Raising a lower bound with T1 and T2 operators, a few at a time: 5 electrons in 5 orbitals of the vinoxy radical with its C2–O bond stretched to 1.40 Å

The vinoxy radical (C₂H₃O, SMILES [CH2]C=O, with its heavy atoms numbered from the left), with its C2–O bond stretched from 1.23 to 1.40 Å. Bond lengths in Å: C1–C2 1.41. We keep 5 electrons in 5 localized ROHF/6-31G orbitals of the doublet, and freeze the other 18. Filled in the mean field: 1 = σ(C2–O), 2 = π(C1–C2). Half filled: 3 = p(O). Empty: 4 = π*(C1–C2), 5 = σ*(C2–O).

Let a_p and b_p remove an up and a down electron from orbital p, and E_pq = a_p†a_q + b_p†b_q. Then H = Σ h_pq E_pq + ½ Σ (pq|rs) (E_pq E_rs − δ_qr E_ps) is defined by these rounded integrals, with h_pq = h_qp and (pq|rs) = (qp|rs) = (rs|pq). Any others are set to zero. That can drop small repulsion integrals, apart from their mean field, which we add to h. With that and the rounding, this H is only a model of the active space. Energies are in millihartree.
h11 = −3138, h22 = −1908, h33 = −2290, h44 = −1578, h55 = −1994, h15 = 140, h23 = −279, h24 = 240, h34 = −156
(11|11) = 805, (11|22) = 392, (11|33) = 598, (11|44) = 383, (11|55) = 701, (22|22) = 419, (22|33) = 324, (22|44) = 439, (22|55) = 407, (33|33) = 688, (33|44) = 309, (33|55) = 537, (44|44) = 485, (44|55) = 411, (55|55) = 672
(12|12) = 22, (13|13) = 44, (14|14) = 14, (15|15) = 185, (23|23) = 62, (24|24) = 125, (25|25) = 18, (34|34) = 43, (35|35) = 25, (45|45) = 23
(11|15) = −88, (11|23) = 100, (11|24) = −92, (11|34) = 78, (22|15) = 52, (22|23) = −28, (22|24) = −31, (22|34) = −11, (33|15) = −159, (33|23) = 129, (33|24) = −15, (33|34) = 98, (44|15) = 68, (44|23) = −45, (44|24) = −13, (44|34) = −28, (55|15) = −30, (55|23) = 69, (55|24) = −102, (55|34) = 67
(12|13) = 22, (12|14) = −12, (12|25) = 12, (12|35) = −12, (12|45) = −20, (13|25) = −3, (13|35) = −30, (13|45) = −13, (14|25) = −15, (14|35) = −3, (14|45) = 15, (15|23) = −62, (15|24) = −47, (15|34) = −38, (23|24) = −23, (23|34) = 46, (24|34) = −40, (25|35) = 5, (25|45) = −16, (35|45) = 8

E₀ is the lowest energy of this finite-basis H for 5 electrons with total spin 1/2. ⟨H⟩ is linear in the moments γ_pq = ⟨E_pq⟩ and Γ(pq|rs) = ⟨E_pq E_rs⟩ − δ_qr γ_ps, the spin-free one- and two-electron reduced density matrices (RDMs). As H is real, we can take the state to be real, with γ_pq = γ_qp and Γ(pq|rs) = Γ(rs|pq) = Γ(qp|sr). Minimizing ⟨H⟩ over all values of the moments that meet a chosen set of necessary conditions is a semidefinite program, and gives a lower bound (the variational 2-RDM method, or bootstrap).

Our operators are the excitations E_pq, the triplet excitations M_pq = √6 b_p†a_q, the singlet pairs S_pq = b_q a_p + b_p a_q, the triplet pairs T_pq = √6 a_q a_p, the hole pairs S† and T†, and c_p = √2 a_p and c†. The square roots only clear fractions. Averaging a state over all directions of its spin leaves γ and Γ unchanged, so we always do so, for trial states too. Then γ and Γ determine the averages of our operators' products, through ⟨a_p†a_q⟩ = γ_pq/2, ⟨a_p†b_r†b_s a_q⟩ = [2Γ(pq|rs) + Γ(ps|rq)]/6 and ⟨a_p†a_r†a_s a_q⟩ = [Γ(pq|rs) − Γ(ps|rq)]/6, and the same with a and b exchanged.

The N-representability conditions that we impose are:
- Sum rules, two for the number of electrons and one for the total spin: Σ γ_pp = 5, Σ_r Γ(pq|rr) = 4γ_pq and Σ Γ(pq|qp) = −4.
- The square O†O has ⟨O†O⟩ ≥ 0 for every real combination O of the operators in a chosen basis, so that their moment matrix ⟨A†B⟩ is positive semidefinite. It has a block for each type of operator, and the constant 1 counts as type E. Complete blocks give the P (S, T), Q (S†, T†) and G (E, M) conditions.

For a cubic operator O, the three-body terms cancel in the anticommutator {O†, O} = O†O + OO†, which we take as its square. So ⟨{O†, O}⟩ ≥ 0 is one more condition on the same moments (Erdahl). Cubic operators in the basis get blocks of their own, with entries ⟨{A†, B}⟩. The blocks Ec and Ma hold the products E_pq c_r (spin 1/2) and M_pq a_r (spin 3/2), and if complete they give the T2 condition. Sc and Ta hold S_pq c_r (spin 1/2) and T_pq a_r (spin 3/2), and give T1. Not all are independent, as S_pq c_r + S_qr c_p + S_rp c_q = 0.

This H is small enough to diagonalize, so we do that first. To make a trial state, we take the main kets of the exact lowest state, and optimize and round their amplitudes. This trial state, which we don't normalize, gives an upper bound. In its kets, pq creates the singlet pair a_p†b_q† + a_q†b_p†, pp creates a_p†b_p†, and a lone p creates a_p†.
ψ = 500|11 22 3⟩ − 131|11 23 4⟩ − 95|11 33 2⟩ − 94|11 44 3⟩ − 78|11 22 4⟩ − 61|11 24 3⟩ − 41|22 55 3⟩ − 31|11 44 2⟩ − 27|11 33 4⟩ − 27|15 33 2⟩ − 17|22 35 1⟩ − 13|12 45 3⟩ + 12|23 55 4⟩ + 11|15 22 4⟩ − 10|15 33 4⟩ + 9|44 55 3⟩ + 6|11 55 2⟩ − 6|11 55 3⟩ + 6|15 24 3⟩ + 6|15 44 2⟩ + 5|24 55 3⟩ + 5|33 55 2⟩ − 4|13 44 5⟩ − 4|15 22 3⟩ + 4|22 55 4⟩ + 3|11 55 4⟩ − 3|12 34 5⟩ − 3|22 44 3⟩ − 2|23 45 1⟩
Its energy is U ≈ −7971.357, and its correlation energy, counted from its first ket, is 75. The orbitals hold 1.98, 1.81, 1.01, 0.18 and 0.02 electrons. By the gap we mean U minus the lower bound, and by a gain or loss a rise or fall of the lower bound. We also use E₀ to judge our progress and decide when to stop.

We start with every linear and quadratic operator in the basis. The bound is then −7981.31.

At each step we look for single operators or small groups that would rule out the current minimizer, and shortlist them, mainly by cheap estimates that use ψ. We try each candidate by solving again, and keep the one that raises the bound most per operator. Those that we show or work through are picked afterwards: the winner, and a sample that favours large gains and violations. Choices are made before rounding, and ties or very near ties are broken arbitrarily. Gains, losses and computed bounds follow from the rounded gaps, so a very small gain or loss shows as zero. Moments, matrix entries, weights and other diagnostics are each rounded from unrounded values, so they can disagree in the last digits, or show as zero when small. Numbers are computed in floating point unless they are called proved. Proved bounds are rounded outwards, and the windows between them come from the printed numbers, as do percentages. By the minimizer we mean the optimal moments, taken near their analytic centre if they aren't unique.

The dual solution is a certificate: it writes ⟨H⟩ as the bound plus nonnegative terms, such as weighted squares. A term's slack is its value in ψ, so the slacks add up to the gap and show where the bound, or ψ, falls short. In a tight certificate, an operator's square can therefore have a large weight only if the operator nearly annihilates ψ. A certificate's split into squares isn't unique, so squares that we quote in different places can come from different splits.

Step 1. The gap is 9.95. We try 22 candidates, and show 7.
Slack in each block or other part of the certificate, leaving out any that rounds to zero: E 5.6, M 2.1, S 0.8, S† 0.9, T† 0.6.
The off-diagonal moments that lower the minimizer's energy most, relative to ψ, are Γ(24|24) = −0.37 (−0.31 in ψ; coefficient 125 in ⟨H⟩, counting every term with this moment), Γ(15|15) = −0.178 (−0.160 in ψ; coefficient 185 in ⟨H⟩) and Γ(15|33) = 0.059 (0.049 in ψ; coefficient −318 in ⟨H⟩).
Gains from some candidates: E21c5, E25c1 and E31c5 → 0.73; E35c1, E41c5 and E45c1 → 0.62; E41c5 → 0.09; M42a5 and M51a5 → 0.38; S14c5 → 0.13; S14c5, S35c1 and S45c1 → 0.79; T23a4 → 0.45.
A larger group can help where its members can't. So when progress is slow, we may also add many of a block's operators at once, and repeatedly drop those that the certificate needs least. Of the groups along the way that are small enough for one step (never over 14) and keep over 15% of the gain that the pruning starts with, we take the one that gains most per operator. Blocks that are hardly violated or lack fewer than four operators are left out. A dash means that the operators added gain too little to be worth pruning, or that pruning left no such group. In block Ec the pruning starts from only 64 of the missing operators.
block | lowest eigenvalue if complete | missing operators | gain from all | group left by pruning | its gain | per operator
Ec | −0.057 | 125 | 8.28 | E15c1, E21c4, E22c5, E31c3, E32c5, E33c5, E34c1, E35c2, E41c2, E42c1, E43c5, E44c5, E45c3, E45c4 | 0.95 | 0.068
Ma | −0.048 | 50 | 4.26 | M21a5, M22a3, M22a4, M31a5, M32a3, M32a4, M41a5, M42a3, M43a4, M53a5, M54a5 | 2.32 | 0.21
Sc | −0.064 | 50 | 7.77 | S12c5, S13c5, S14c5, S22c4, S23c4, S25c1, S33c2, S33c4, S34c2, S44c2, S44c3, S45c1, S55c2 | 4.29 | 0.33
Ta | −0.022 | 10 | 1.84 | T12a5, T13a5, T14a5, T23a4 | 1.84 | 0.46
We keep T12a5, T13a5, T14a5 and T23a4.

In tables, O combines the new operators, and perhaps some already in the basis, so that its square has a negative average at the minimizer.

Steps 2 to 12, showing only what we keep:
step | gap | add | O | ⟨{O†, O}⟩ | in ψ | gain
2 | 8.11 | S23c5, S33c1, S33c5, S34c1, S55c1 | S34c1 + 0.9 S33c1 + 0.9 S55c1 + 0.7 S23c5 + 0.7 S33c5 | −0.10 | 0.034 | 1.04
3 | 7.07 | S44c5 | S33c5 + S34c1 + 0.8 S23c5 + 0.6 S33c1 − 0.05 S44c5 | −0.018 | 0.031 | 0.36
4 | 6.71 | S22c5 | S33c5 − 0.9 S22c5 + 0.9 S34c1 + 0.6 S23c5 + 0.5 S33c1 − 0.2 S44c5 | −0.033 | 0.057 | 0.21
5 | 6.50 | S13c2, S22c1, S34c5 | S23c5 + 0.6 S33c1 + 0.6 S34c1 + 0.32 S34c5 + 0.06 S13c2 − 0.04 S22c1 | −0.0066 | 0.043 | 0.65
6 | 5.85 | M42a5, M51a5 | M51a5 + 0.2 M42a5 | −0.015 | 0.0071 | 0.76
7 | 5.09 | S44c1 | (no short one found with round coefficients and a sizeable violation) | – | – | 0.20
8 | 4.89 | M33a5 | M51a5 + 0.1 M42a5 + 0.04 M33a5 | −0.0026 | 0.0062 | 0.18
9 | 4.71 | M32a5 | M51a5 + 0.1 M32a5 + 0.1 M42a5 + 0.05 M33a5 | −0.0024 | 0.0059 | 0.17
10 | 4.54 | S11c5 | S11c5 − 0.6 S55c1 − 0.3 S22c5 + 0.3 S33c1 + 0.3 S34c1 − 0.06 S44c5 | −0.0094 | 0.0056 | 0.14
11 | 4.40 | S13c4 | S33c5 − 0.32 S34c5 − 0.2 S13c4 + 0.2 S34c1 + 0.02 S44c5 | −0.0027 | 0.0068 | 0.14
12 | 4.26 | S45c2 | (no short one found with round coefficients and a sizeable violation) | – | – | 0.12

If a square averages to −v at the minimizer, forcing it up to zero should raise the bound by about kv²/2, where k is its stiffness. A new operator often gains more than that, since it allows other squares too. One extra solve gives the stiffness of every square: 1/k = gᵀ(∇²Φ)⁻¹g, where g is the gradient of that average with respect to the independent moments, and Φ = −μ Σ log det is the interior-point solver's barrier, summed over the blocks and scalar inequalities, at the central path's point with μ = gap/200.

Step 13. The gap is 4.14. We try 51 candidates, and show 7.
add | lowest eigenvector of the enlarged matrix | eigenvalue −v | eigenvector's square in ψ | k | kv²/2 | gain
E21c5, E25c1, E45c5 | 0.9 E25c1 − 0.4 E21c5 + 0.2 E45c5 | −0.0064 | 0.0043 | 1700 | 0.03 | 0.03
E25c1, E35c1, E45c1 | 0.7 E25c1 + 0.6 E35c1 − 0.3 E45c1 | −0.0065 | 0.0041 | 4100 | 0.09 | 0.04
S25c3 | 0.8 S23c5 + 0.4 S33c1 + 0.2 S34c5 + 0.2 S25c3 + … | −0.0026 | 0.0058 | 20000 | 0.07 | 0.10
M22a5 | M51a5 + 0.1 M42a5 + 0.1 M32a5 − 0.07 M22a5 + … | −0.0017 | 0.0055 | 35000 | 0.05 | 0.10
S11c3, S35c1 | S35c1 + 0.05 S11c3 | −0.0039 | 0.011 | 2500 | 0.02 | 0.02
S12c3 | 0.7 S55c1 − 0.4 S33c1 − 0.3 S12c3 − 0.3 S13c2 + … | −0.012 | 0.0027 | 920 | 0.07 | 0.06
S35c2 | 0.6 S23c5 + 0.4 S33c1 + 0.3 S34c5 − 0.3 S35c2 + … | −0.0037 | 0.0087 | 8000 | 0.05 | 0.10
We keep S25c3, which takes three electrons from π(C1–C2), p(O) and σ*(C2–O). The new certificate has S25c3 in the square of S23c5 − 0.59 S55c1 + 0.53 S33c1 + 0.15 S25c3 + …, with weight 35, and its cross terms with S25c3 supply 11 of the coefficient 25 of Γ(35|53) in ⟨H⟩.

Step 14. The gap is 4.04. We try 50 candidates, and show 9.
Terms with most slack, taking at most one from each block: the square of E15 + 0.4 E44 + 0.4 E22 − 0.78 + … with weight 540 has 0.8; the square of M51a5 + 0.1 M42a5 + 0.08 M32a5 + 0.04 M33a5 with weight 97 has 0.5; the square of S23c5 + 0.64 S33c1 + 0.57 S34c1 + 0.49 S33c5 + … with weight 47 has 0.5.
(a) The minimizer has Γ(55|55) = 0.019 (0.014 in ψ) and Γ(11|55) = 0.017 (0.012 in ψ). For A = M51a5, B = M42a5, C = M22a5 and D = M33a5,
⟨{A†, A}⟩ = 3γ55 − Γ(11|55) − 2Γ(15|51) − 3Γ(55|55) = 0.01222
⟨{A†, B}⟩ = −2Γ(12|45) − Γ(15|42) = −0.06267, ⟨{B†, B}⟩ = 3γ44 − 2Γ(22|44) + Γ(22|55) − Γ(24|42) − Γ(25|52) − 2Γ(44|55) − Γ(45|54) = 0.413
⟨{A†, C}⟩ = −2Γ(12|25) − Γ(15|22) = 0.02400, ⟨{B†, C}⟩ = 3γ24 − 3Γ(22|24) − 2Γ(24|55) − Γ(25|54) = 0.0079, ⟨{C†, C}⟩ = 3γ22 − 3Γ(22|22) − Γ(22|55) − 2Γ(25|52) = 0.356
⟨{A†, D}⟩ = −2Γ(13|35) − Γ(15|33) = −0.1622, ⟨{B†, D}⟩ = −2Γ(23|34) − Γ(24|33) = 0.729, ⟨{C†, D}⟩ = −Γ(22|33) − 2Γ(23|32) = −0.152, ⟨{D†, D}⟩ = 3γ33 − 3Γ(33|33) − Γ(33|55) − 2Γ(35|53) = 2.81
So O = A + 0.1B − 0.06C + 0.03D has ⟨{O†, O}⟩ = −0.00016, against 0.0058 in ψ.
Adding M22a5 would give the enlarged matrix the lowest eigenvalue −0.0016, whose eigenvector's square has stiffness 38000, which suggests a gain of 0.05. It gains 0.10.
(b) The minimizer has γ55 = 0.031 (0.025 in ψ). For A = S55c1, B = S34c1 and C = S23c1,
⟨{A†, A}⟩ = 8 − 4γ11 − 8γ55 + 4Γ(11|55) + 4Γ(55|55) = 0.0030
⟨{A†, B}⟩ = 4Γ(35|45) = 0.0173, ⟨{B†, B}⟩ = 4 − 2γ11 − 2γ33 − 2γ44 + Γ(11|33) + Γ(11|44) + 2Γ(33|44) + 2Γ(34|43) = 0.285
⟨{A†, C}⟩ = 4Γ(25|35) = −0.080, ⟨{B†, C}⟩ = −2γ24 + Γ(11|24) + 2Γ(23|34) + 2Γ(24|33) = −0.702, ⟨{C†, C}⟩ = 4 − 2γ11 − 2γ22 − 2γ33 + Γ(11|22) + Γ(11|33) + 2Γ(22|33) + 2Γ(23|32) = 1.95
So O = A + 0.3B + 0.16C has ⟨{O†, O}⟩ = −0.0040, against 0.0033 in ψ.
Adding S23c1 would give eigenvalue −0.011 and stiffness 790, so we expect 0.05. It gains 0.06.
Gains from other candidates: E25c1, E35c1 and E35c5 → 0.08; M21a2 → 0.02; S12c3 → 0.06; S12c4 → 0.09; S12c5 and S25c1 → 0.01; S14c2 → 0.08; S24c1 → 0.09.
We keep M22a5, which takes two electrons from π(C1–C2) and σ*(C2–O) and puts one into π(C1–C2). The new certificate has M22a5 in the square of M51a5 + 0.11 M42a5 + 0.08 M32a5 − 0.04 M22a5 + …, with weight 97, and its cross terms with M22a5 supply 16 of the coefficient 24 of Γ(12|25) in ⟨H⟩.

Step 15. The gap is 3.94. We try 47 candidates, and show 6.
Gains from some candidates: E21c5 and E25c1 → 0.00; M11a5, M21a4 and M31a3 → 0.08; M11a5 and M31a3 → 0.03; S12c3 → 0.05; S12c4 → 0.07; S23c1 → 0.05.
We again add many operators at once and prune them. In block Ec the pruning starts from only 64 of the missing operators.
block | lowest eigenvalue if complete | missing operators | gain from all | group left by pruning | its gain | per operator
Ec | −0.019 | 125 | 2.28 | E21c5, E25c1, E31c5, E35c1, E45c5 | 0.14 | 0.028
Ma | −0.022 | 45 | 0.61 | M11a5, M21a3, M21a4, M31a3 | 0.15 | 0.038
Sc | −0.022 | 35 | 2.10 | S11c3, S13c5, S14c5, S22c4, S23c4, S24c5, S25c1, S33c2, S33c4, S35c1, S44c3, S45c1, S55c2, S55c3 | 1.10 | 0.079
We keep S11c3, S13c5, S14c5, S22c4, S23c4, S24c5, S25c1, S33c2, S33c4, S35c1, S44c3, S45c1, S55c2 and S55c3.

Step 16. The gap is 2.835. We try 22 candidates, and show 10.
(a) The minimizer has Γ(22|44) = 0.126 (0.136 in ψ) and Γ(24|43) = −0.0234 (−0.0265 in ψ; coefficient −80 in ⟨H⟩). For A = S24c3, B = S22c4, C = S33c4 and D = S23c4,
⟨{A†, A}⟩ = 4 − 2γ22 − 2γ33 − 2γ44 + Γ(22|33) + 2Γ(22|44) + 2Γ(24|42) + Γ(33|44) = 0.0069
⟨{A†, B}⟩ = 2γ23 − 2Γ(22|23) + 2Γ(24|43) = 0.0045, ⟨{B†, B}⟩ = 8 − 8γ22 − 4γ44 + 4Γ(22|22) + 4Γ(22|44) = 0.087
⟨{A†, C}⟩ = 2γ23 − 2Γ(23|33) − 2Γ(23|44) − 2Γ(24|43) = −0.0037, ⟨{B†, C}⟩ = 4Γ(23|23) = 0.0455, ⟨{C†, C}⟩ = 8 − 8γ33 − 4γ44 + 4Γ(33|33) + 4Γ(33|44) = 0.094
⟨{A†, D}⟩ = −2 + γ22 + γ33 + γ44 − Γ(22|33) − Γ(22|44) − Γ(23|32) − Γ(24|42) + Γ(34|43) = −0.0175, ⟨{B†, D}⟩ = −4γ23 + 4Γ(22|23) + 2Γ(23|44) = 0.0650, ⟨{C†, D}⟩ = −4γ23 + 4Γ(23|33) + 2Γ(23|44) = −0.067, ⟨{D†, D}⟩ = 4 − 2γ22 − 2γ33 − 2γ44 + 2Γ(22|33) + Γ(22|44) + 2Γ(23|32) + Γ(33|44) = 0.252
So O = A − 0.6B + 0.5C + 0.4D has ⟨{O†, O}⟩ = −0.0064, against 0.0038 in ψ.
Adding S24c3 would give eigenvalue −0.0045 and stiffness 12000, so we expect 0.12. It gains 0.196.
(b) The minimizer has Γ(12|31) = −0.224 (−0.229 in ψ; coefficient 44 in ⟨H⟩) and γ55 = 0.029 (0.025 in ψ). For A = S13c5, B = S25c1 and C = S12c5,
⟨{A†, A}⟩ = 4 − 2γ11 − 2γ33 − 2γ55 + 2Γ(11|33) + Γ(11|55) + 2Γ(13|31) + Γ(33|55) = 0.0122
⟨{A†, B}⟩ = γ23 − Γ(11|23) − Γ(12|31) − Γ(23|55) − Γ(25|53) = −0.0020, ⟨{B†, B}⟩ = 4 − 2γ11 − 2γ22 − 2γ55 + Γ(11|22) + Γ(11|55) + 2Γ(22|55) + 2Γ(25|52) = 0.0059
⟨{A†, C}⟩ = −2γ23 + 2Γ(11|23) + 2Γ(12|31) + Γ(23|55) = 0.0143, ⟨{B†, C}⟩ = −2 + γ11 + γ22 + γ55 − Γ(11|22) − Γ(12|21) + Γ(15|51) − Γ(22|55) − Γ(25|52) = 0.0067, ⟨{C†, C}⟩ = 4 − 2γ11 − 2γ22 − 2γ55 + 2Γ(11|22) + Γ(11|55) + 2Γ(12|21) + Γ(22|55) = 0.021
So O = A + B − 0.9C has ⟨{O†, O}⟩ = −0.0067, against 0.018 in ψ.
Adding S12c5 would give eigenvalue −0.0043 and stiffness 6100, so we expect 0.056. It gains 0.104.
Gains from other candidates: E21c5, E25c1 and E45c5 → 0.111; S11c2 → 0.066; S11c4 → 0.065; S11c4 and S12c5 → 0.252; S14c2 → 0.055; S22c3 → 0.068; S34c2 → 0.196; S55c4 → 0.010.
We keep S24c3, which takes three electrons from π(C1–C2), p(O) and π*(C1–C2). The new certificate has S24c3 in the square of S24c3 + 0.77 S35c1 + 0.64 S23c4 + 0.28 S33c4 + …, with weight 38, and its cross terms with S24c3 supply −43 of the coefficient −90 of Γ(23|44) in ⟨H⟩.

Step 17. The gap is 2.639. We try 20 candidates, and show 11.
Terms with most slack: the square of E15 − 0.2 E33 + 0.19 E44 − 0.18 E24 + … with weight 516 has 0.7; the square of S23c5 + 0.67 S33c1 + 0.63 S33c5 + 0.61 S34c1 + … with weight 24 has 0.28; the square of T13a5 + 0.91 T14a5 − 0.17 T12a5 + 0.14 T23a4 with weight 43 has 0.18.
(a) The minimizer has Γ(25|52) = −0.0213 (−0.0194 in ψ; coefficient 18 in ⟨H⟩). For A = E25c1, B = E21c5 and C = E45c5,
⟨{A†, A}⟩ = 2γ22 − Γ(11|22) + Γ(11|55) + 2Γ(25|52) = 0.0066
⟨{A†, B}⟩ = −γ22 − Γ(12|21) + Γ(15|51) − Γ(25|52) = 0.0072, ⟨{B†, B}⟩ = 2γ22 + Γ(11|55) + 2Γ(12|21) − Γ(22|55) = 0.018
⟨{A†, C}⟩ = −Γ(12|45) − Γ(15|42) = −0.022, ⟨{B†, C}⟩ = Γ(12|45) = 0.035, ⟨{C†, C}⟩ = γ44 − Γ(44|55) + Γ(55|55) = 0.181
So O = A − 0.7B + 0.3C has ⟨{O†, O}⟩ = −0.0063, against 0.0070 in ψ.
Adding E21c5, E25c1 and E45c5 would give eigenvalue −0.0043 and stiffness 4900, so we expect 0.045. They gain 0.049, though none of them helps alone.
(b) The minimizer has γ55 = 0.029 (0.025 in ψ) and Γ(25|52) = −0.0213 (−0.0194 in ψ; coefficient 18 in ⟨H⟩). For A = S25c1, B = S12c5 and C = S11c4,
⟨{A†, A}⟩ = 4 − 2γ11 − 2γ22 − 2γ55 + Γ(11|22) + Γ(11|55) + 2Γ(22|55) + 2Γ(25|52) = 0.0066
⟨{A†, B}⟩ = −2 + γ11 + γ22 + γ55 − Γ(11|22) − Γ(12|21) + Γ(15|51) − Γ(22|55) − Γ(25|52) = 0.0072, ⟨{B†, B}⟩ = 4 − 2γ11 − 2γ22 − 2γ55 + 2Γ(11|22) + Γ(11|55) + 2Γ(12|21) + Γ(22|55) = 0.018
⟨{A†, C}⟩ = −2Γ(12|45) − 2Γ(15|42) = −0.045, ⟨{B†, C}⟩ = 2Γ(12|45) = 0.070, ⟨{C†, C}⟩ = 8 − 8γ11 − 4γ44 + 4Γ(11|11) + 4Γ(11|44) = 0.72
So O = A − 0.7B + 0.1C has ⟨{O†, O}⟩ = −0.0063, against 0.0045 in ψ.
Adding S11c4 and S12c5 would give eigenvalue −0.0079 and stiffness 5200, so we expect 0.16. They gain 0.297, and separately they gain 0.082 and 0.142.
Gains from other candidates: S11c4 → 0.082; S11c4, S12c5 and S55c4 → 0.393; S12c3 → 0.037; S12c4 → 0.060; S12c5 → 0.142; S15c2 → 0.142; S22c3 → 0.041; S23c1 → 0.037; S45c3 → 0.016.
We keep S11c4 and S12c5.

Step 18. The gap is 2.342. We try 13 candidates, and show 9.
Slack by part: E 0.77, M 0.25, S 0.17, S† 0.23, Sc 0.76, Ta 0.16.
(a) The minimizer has Γ(22|22) = 1.678 (1.685 in ψ) and γ44 = 0.1788 (0.1764 in ψ). For A = S22c4, B = S44c2 and C = S23c4,
⟨{A†, A}⟩ = 8 − 8γ22 − 4γ44 + 4Γ(22|22) + 4Γ(22|44) = 0.0931
⟨{A†, B}⟩ = 4γ24 − 4Γ(22|24) − 4Γ(24|44) = 0.0763, ⟨{B†, B}⟩ = 8 − 4γ22 − 8γ44 + 4Γ(22|44) + 4Γ(44|44) = 0.1591
⟨{A†, C}⟩ = −4γ23 + 4Γ(22|23) + 2Γ(23|44) = 0.0684, ⟨{B†, C}⟩ = 2γ34 − 2Γ(22|34) − 2Γ(23|42) − 2Γ(34|44) = −0.0947, ⟨{C†, C}⟩ = 4 − 2γ22 − 2γ33 − 2γ44 + 2Γ(22|33) + Γ(22|44) + 2Γ(23|32) + Γ(33|44) = 0.268
So O = A − 0.8B − 0.5C has ⟨{O†, O}⟩ = −0.0043, against 0.0059 in ψ.
Adding S44c2 would give eigenvalue −0.0041 and stiffness 6400, so we expect 0.054. It gains 0.126.
(b) The minimizer has Γ(22|22) = 1.678 (1.685 in ψ) and Γ(22|34) = −0.341 (−0.332 in ψ; coefficient −22 in ⟨H⟩). For A = S22c4, B = S33c2, C = S22c3 and D = S44c3,
⟨{A†, A}⟩ = 8 − 8γ22 − 4γ44 + 4Γ(22|22) + 4Γ(22|44) = 0.0931
⟨{A†, B}⟩ = −4Γ(23|43) = 0.1026, ⟨{B†, B}⟩ = 8 − 4γ22 − 8γ33 + 4Γ(22|33) + 4Γ(33|33) = 0.160
⟨{A†, C}⟩ = −4γ34 + 4Γ(22|34) = −0.4918, ⟨{B†, C}⟩ = 4γ23 − 4Γ(22|23) − 4Γ(23|33) = −0.599, ⟨{C†, C}⟩ = 8 − 8γ22 − 4γ33 + 4Γ(22|22) + 4Γ(22|33) = 3.396
⟨{A†, D}⟩ = −4Γ(23|24) = −0.0630, ⟨{B†, D}⟩ = −4Γ(24|34) = −0.081, ⟨{C†, D}⟩ = 4Γ(24|24) = −1.263, ⟨{D†, D}⟩ = 8 − 4γ33 − 8γ44 + 4Γ(33|44) + 4Γ(44|44) = 3.40
So O = A + 0.4B + 0.26C + 0.12D has ⟨{O†, O}⟩ = −0.0027, against 0.0036 in ψ.
Adding S22c3 would give eigenvalue −0.0046 and stiffness 2400, so we expect 0.025. It gains 0.057.
Gains from other candidates: S11c2 → 0.058; S14c2 → 0.025; S22c3, S44c2 and S55c4 → 0.323; S24c1 → 0.018; S35c4 → 0.023; S45c3 → 0.023; S55c4 → 0.096.
We keep S44c2, which takes three electrons from π(C1–C2) and π*(C1–C2). The new certificate has S44c2 in the square of S23c4 − 0.95 S13c5 − 0.86 S22c4 + 0.6 S24c3 + 0.39 S44c2 + …, with weight 23, and its cross terms with S44c2 supply −15 of the coefficient −46 of Γ(23|42) in ⟨H⟩.

Step 19. The gap is 2.216. We try 15 candidates, and show 7.
Off the diagonal, the energy is lowered most by Γ(15|33) = 0.055 (0.049 in ψ; coefficient −318 in ⟨H⟩), Γ(24|24) = −0.318 (−0.309 in ψ; coefficient 125 in ⟨H⟩) and Γ(15|23) = 0.117 (0.108 in ψ; coefficient −124 in ⟨H⟩).
add | eigenvector | −v | in ψ | k | kv²/2 | gain
M11a3, M21a5, M31a5 | 0.8 M31a5 + 0.6 M21a5 + 0.2 M11a3 | −0.00019 | 0.0028 | 24000 | <0.001 | 0.001
S11c2 | 0.7 S14c5 − 0.6 S45c1 − 0.2 S13c5 − 0.024 S11c2 + … | −0.0023 | 0.0021 | 27000 | 0.071 | 0.091
S12c4 | 0.7 S11c5 + 0.3 S34c1 − 0.3 S22c5 + 0.1 S12c4 + … | −0.00090 | 0.0020 | 40000 | 0.016 | 0.027
S22c3 | 0.8 S22c4 + 0.4 S33c4 + 0.4 S23c4 + 0.2 S22c3 + … | −0.0061 | 0.0017 | 3100 | 0.058 | 0.100
S23c1 | 0.8 S55c1 + 0.3 S24c5 − 0.3 S33c1 + 0.2 S23c1 + … | −0.0020 | 0.0010 | 4300 | 0.009 | 0.038
S35c4 | 0.6 S24c5 + 0.4 S33c5 + 0.4 S34c1 + 0.03 S35c4 + … | −0.00056 | 0.0025 | 170000 | 0.027 | 0.035
S55c4 | 0.6 S25c1 − 0.5 S12c5 + 0.4 S24c3 − 0.02 S55c4 + … | −0.0021 | 0.0015 | 41000 | 0.090 | 0.111
We keep S55c4, which takes three electrons from π*(C1–C2) and σ*(C2–O).

Step 20. The gap is 2.105. We try 14 candidates, and show 6.
(a) The minimizer has Γ(33|55) = 0.034 (0.029 in ψ) and Γ(23|55) = 0.0053 (0.0024 in ψ; coefficient 138 in ⟨H⟩). For A = M31a5, B = M21a5 and C = M11a3,
⟨{A†, A}⟩ = 3γ33 − 2Γ(11|33) + Γ(11|55) − Γ(13|31) − Γ(15|51) − 2Γ(33|55) − Γ(35|53) = 0.00167
⟨{A†, B}⟩ = 3γ23 − 2Γ(11|23) − Γ(12|31) − 2Γ(23|55) − Γ(25|53) = −0.00148, ⟨{B†, B}⟩ = 3γ22 − 2Γ(11|22) + Γ(11|55) − Γ(12|21) − Γ(15|51) − 2Γ(22|55) − Γ(25|52) = 0.0025
⟨{A†, C}⟩ = −3Γ(13|53) = −0.0045, ⟨{B†, C}⟩ = −2Γ(12|53) − Γ(13|52) = −0.0032, ⟨{C†, C}⟩ = 3γ11 − 3Γ(11|11) − Γ(11|33) − 2Γ(13|31) = 0.033
So O = A + 0.8B + 0.2C has ⟨{O†, O}⟩ = −0.00060, against 0.0047 in ψ.
Adding M11a3, M21a5 and M31a5 would give eigenvalue −0.00037 and stiffness 26000, so we expect 0.002. They gain 0.002, though none of them helps alone.
(b) The minimizer has Γ(22|44) = 0.132 (0.136 in ψ) and Γ(22|23) = 0.2054 (0.2067 in ψ; coefficient −56 in ⟨H⟩). For A = S22c4, B = S23c4, C = S22c3 and D = S33c4,
⟨{A†, A}⟩ = 8 − 8γ22 − 4γ44 + 4Γ(22|22) + 4Γ(22|44) = 0.0939
⟨{A†, B}⟩ = −4γ23 + 4Γ(22|23) + 2Γ(23|44) = 0.0636, ⟨{B†, B}⟩ = 4 − 2γ22 − 2γ33 − 2γ44 + 2Γ(22|33) + Γ(22|44) + 2Γ(23|32) + Γ(33|44) = 0.2591
⟨{A†, C}⟩ = −4γ34 + 4Γ(22|34) = −0.4848, ⟨{B†, C}⟩ = 2γ24 − 2Γ(22|24) + 2Γ(23|34) = −0.7753, ⟨{C†, C}⟩ = 8 − 8γ22 − 4γ33 + 4Γ(22|22) + 4Γ(22|33) = 3.411
⟨{A†, D}⟩ = 4Γ(23|23) = 0.0487, ⟨{B†, D}⟩ = −4γ23 + 4Γ(23|33) + 2Γ(23|44) = −0.0647, ⟨{C†, D}⟩ = −4Γ(23|24) = −0.074, ⟨{D†, D}⟩ = 8 − 8γ33 − 4γ44 + 4Γ(33|33) + 4Γ(33|44) = 0.096
So O = A + 0.9B + 0.35C + 0.3D has ⟨{O†, O}⟩ = −0.0043, against 0.0050 in ψ.
Adding S22c3 would give eigenvalue −0.0055 and stiffness 3300, so we expect 0.050. It gains 0.086.
Gains from other candidates: S11c2 → 0.052; S12c3 → 0.030; S24c1 → 0.069; S35c4 → 0.035.
We keep S22c3, which takes three electrons from π(C1–C2) and p(O). To see why S23c4 and S22c3 go together, note that S23c4|11 23 4⟩ = S22c3|11 22 3⟩ and S23c4|11 24 3⟩ = −0.5 S22c3|11 22 3⟩. In ψ, |11 23 4⟩, |11 24 3⟩ and |11 22 3⟩ have amplitudes −131, −61 and 500, so they cancel in S23c4 + 0.2 S22c3. Its square averages to 0.090 in ψ, against 0.27 for S23c4 alone. The new certificate has S22c3 in the square of S25c1 − 0.63 S23c4 − 0.56 S22c4 − 0.27 S22c3 + …, with weight 28, and its cross terms with S22c3 supply 19 of the coefficient 92 of Γ(23|34) in ⟨H⟩.

Step 21. The gap is 2.019. We try 10 candidates, and show 8.
add | eigenvector | −v | in ψ | k | kv²/2 | gain
S11c2 | 0.7 S14c5 − 0.6 S45c1 − 0.2 S13c5 − 0.018 S11c2 + … | −0.0012 | 0.0014 | 35000 | 0.025 | 0.035
S12c3 | 0.5 S33c1 + 0.4 S23c5 − 0.4 S55c1 + 0.2 S12c3 + … | −0.0020 | 0.0021 | 9300 | 0.019 | 0.050
S12c4 | 0.7 S11c5 + 0.4 S24c5 + 0.3 S34c1 + 0.08 S12c4 + … | −0.00024 | 0.0013 | 91000 | 0.003 | 0.008
S14c2 | 0.7 S11c5 + 0.4 S23c5 + 0.4 S33c1 − 0.1 S14c2 + … | −0.00046 | 0.0024 | 67000 | 0.007 | 0.011
S23c1 | 0.5 S33c1 + 0.4 S23c5 − 0.4 S55c1 − 0.2 S23c1 + … | −0.0021 | 0.0022 | 8000 | 0.018 | 0.050
S24c1 | 0.5 S24c1 + 0.5 S23c5 − 0.4 S24c5 + 0.4 S33c1 + … | −0.0020 | 0.0027 | 17000 | 0.034 | 0.075
S35c4 | 0.6 S24c5 + 0.4 S34c1 + 0.4 S33c5 + 0.03 S35c4 + … | −0.00054 | 0.0027 | 250000 | 0.036 | 0.041
S45c3 | 0.6 S24c5 + 0.5 S34c1 + 0.4 S33c5 − 0.03 S45c3 + … | −0.00054 | 0.0027 | 250000 | 0.036 | 0.041
We keep S24c1, which takes three electrons from σ(C2–O), π(C1–C2) and π*(C1–C2). The new certificate has S24c1 in the square of S24c5 − 0.63 S24c1 + 0.37 S33c5 + 0.36 S34c1 + …, with weight 42.

Step 22. The gap is 1.944. We try 9 candidates, and show 6.
add | eigenvector | −v | in ψ | k | kv²/2 | gain
S11c2 | 0.7 S14c5 − 0.6 S45c1 − 0.3 S13c5 − 0.019 S11c2 + … | −0.0013 | 0.0015 | 34000 | 0.029 | 0.047
S12c3 | 0.7 S55c1 + 0.3 S24c1 − 0.3 S33c1 − 0.2 S12c3 + … | −0.0024 | 0.0011 | 4700 | 0.014 | 0.022
S14c2 | 0.7 S11c5 + 0.5 S24c5 − 0.3 S24c1 − 0.1 S14c2 + … | −0.00039 | 0.0011 | 74000 | 0.006 | 0.013
S23c1 | 0.7 S55c1 + 0.3 S24c1 − 0.3 S33c1 + 0.3 S23c1 + … | −0.0025 | 0.0012 | 4000 | 0.013 | 0.022
S35c4 | 0.7 S24c5 + 0.4 S34c1 + 0.3 S33c5 + 0.03 S35c4 + … | −0.00052 | 0.0021 | 240000 | 0.032 | 0.037
S45c3 | 0.7 S24c5 + 0.4 S34c1 + 0.3 S33c5 − 0.03 S45c3 + … | −0.00053 | 0.0022 | 230000 | 0.032 | 0.037
We keep S11c2, which takes three electrons from σ(C2–O) and π(C1–C2).

Step 23. The gap is 1.897. We try 8 candidates, and show 6.
Terms with most slack: the square of E15 + 0.21 E44 + 0.2 E22 − 0.25 + … with weight 541 has 0.61; the square of S24c5 − 0.49 S24c1 + 0.43 S34c1 + 0.36 S33c5 + … with weight 58 has 0.21; the square of M15 − 0.08 M51 + 0.06 M33 − 0.05 M24 + … with weight 105 has 0.16.
add | eigenvector | −v | in ψ | k | kv²/2 | gain
S12c3 | 0.7 S55c1 − 0.3 S33c1 + 0.3 S24c5 − 0.2 S12c3 + … | −0.0020 | 0.0011 | 4700 | 0.009 | 0.016
S12c4 | 0.6 S11c5 + 0.5 S24c5 + 0.3 S34c1 + 0.09 S12c4 + … | −0.00032 | 0.0013 | 68000 | 0.003 | 0.010
S14c2 | 0.6 S11c5 + 0.5 S24c5 − 0.3 S24c1 − 0.09 S14c2 + … | −0.00030 | 0.0012 | 79000 | 0.004 | 0.010
S23c1 | 0.7 S55c1 − 0.3 S33c1 + 0.3 S24c5 + 0.3 S23c1 + … | −0.0021 | 0.0012 | 4000 | 0.009 | 0.016
S35c4 | 0.7 S24c5 + 0.4 S34c1 − 0.3 S55c1 + 0.03 S35c4 + … | −0.00041 | 0.0019 | 280000 | 0.024 | 0.030
S45c3 | 0.7 S24c5 + 0.4 S34c1 − 0.3 S55c1 − 0.03 S45c3 + … | −0.00042 | 0.0019 | 280000 | 0.025 | 0.030
We keep S35c4, which takes three electrons from p(O), π*(C1–C2) and σ*(C2–O).

At steps 2, 7, 10, 14 and 21 we also tried adding many operators at once and pruning them, but got no better small group. With 47 operators added, the bound is −7973.224 and the gap is 1.867. We stop here, after trying two more steps and undoing them, because they gain little per operator. The first one's best candidate, S12c3, would gain only 0.024. Adding many operators at once and pruning them gives no better small group.

To judge what completing one block would gain, we can add up kv²/2 over the negative eigenvectors that it would have at the last minimizer:
block | lowest eigenvalue | Σ kv²/2 | gain
Ec | −0.0057 | 0.51 | 0.490
Ma | −0.0011 | 0.024 | 0.024
Sc | −0.0029 | 0.017 | 0.030
Ta | 0 | 0 | 0.000
Completing every cubic block would leave a gap of 1.358.

A cheaper search takes the candidate with the highest score per operator at each step, without trying the others. Let −v be the lowest eigenvalue that the candidate's block would have at the minimizer, and s the average in ψ of that eigenvector's square. To offset the factors √6, we divide the violations in blocks Ma and Ta by 1.5 before comparing them. From the same start, each score picks up to 14 operators, and stops sooner if it finds no candidate that fits. These are its picks, and the gap after each:
By the violation v: S14c5 → 9.82; S35c1 and S45c1 → 9.16; S25c1 → 8.92; S55c2 → 8.58; S13c5 → 8.31; S12c5 → 7.91; S23c4, S33c2 and S44c2 → 7.48; S33c4 → 6.78; S44c3 → 6.37; S22c4 → 5.94; S34c2 → 5.34.
By the relative violation v/(v + s): T23a4 → 9.50; T13a5 → 9.15; T14a5 → 8.72; T12a5 → 8.11; S11c5 → 8.04; M21a5 → 7.96; S22c5 → 7.94; M51a2 → 7.90; S23c1 and S55c1 → 7.88; S44c1 → 7.87; S33c1 → 7.80; S34c1 → 7.75; S23c5 → 7.64.
By their product v²/(v + s): S14c5, S35c1, S45c1 and S55c2 → 8.90; S25c1 → 8.58; S13c5 → 8.31; S12c5 → 7.91; S23c4, S33c2 and S44c3 → 7.14; S33c4 → 6.42; S22c4 and S34c2 → 5.72; S44c2 → 5.34.
By the estimate kv²/2, capped at gap × v/(v + s): S14c5, S35c1, S45c1 and S55c2 → 8.90; S25c1 → 8.58; S15c3 → 8.31; S15c2 → 7.91; S23c4, S33c2 and S44c3 → 7.14; S33c4 → 6.42; T13a5 → 6.11; S55c3 → 5.82; S11c3 → 5.38.
The search above, which also tried larger groups, and added many operators at once and pruned them, left 5.85 after 14 operators.

The sum-of-squares certificate for the conditions that we chose, rounded to rational numbers and verified in exact arithmetic, proves E₀ ≥ −7973.225. These are some of its main squares:
weight | operator | slack
68 | S23c4 − 0.48 S22c4 + 0.44 S24c3 − 0.35 S25c1 + … | 0.03
59 | S24c5 + 0.48 S34c1 − 0.44 S24c1 + 0.39 S33c5 + … | 0.19
35 | S14c5 − 0.73 S45c1 − 0.31 S22c4 + 0.24 S13c5 + … | 0.04
28 | S25c1 − 0.66 S22c4 − 0.57 S33c4 − 0.45 S12c5 + … | 0.05
23 | S13c5 − 0.99 S35c1 − 0.57 S33c4 − 0.56 S24c3 + … | 0.08
8.9 | S23c5 + 0.64 S33c1 + 0.59 S24c1 + 0.32 S34c5 + … | 0.07
Since S25c1 takes an electron from the nearly empty σ*(C2–O), and its adjoint puts an electron into the nearly full σ(C2–O), both nearly annihilate ψ, and its square averages to only 0.0088 there.
Since S13c5 takes an electron from the nearly empty σ*(C2–O), and its adjoint puts an electron into the nearly full σ(C2–O), both nearly annihilate ψ, and its square averages to only 0.014 there.
Note that (S23c5)†|11 23 4⟩ = 2 (S34c5)†|11 22 3⟩ and (S23c5)†|11 24 3⟩ = −(S34c5)†|11 22 3⟩. In ψ, |11 23 4⟩, |11 24 3⟩ and |11 22 3⟩ have amplitudes −131, −61 and 500, so they cancel in the adjoint of S23c5 + 0.4 S34c5. Its square averages to 0.047 in ψ, against 0.35 for S23c5 alone.

With the trial state, we have proved −7973.225 ≤ E₀ ≤ −7971.357, a window of 1.868, or 2.5% of ψ's correlation energy. Our earlier diagonalization gave E₀ ≈ −7971.541, so the lower bound is off by 1.684 and the upper by 0.184.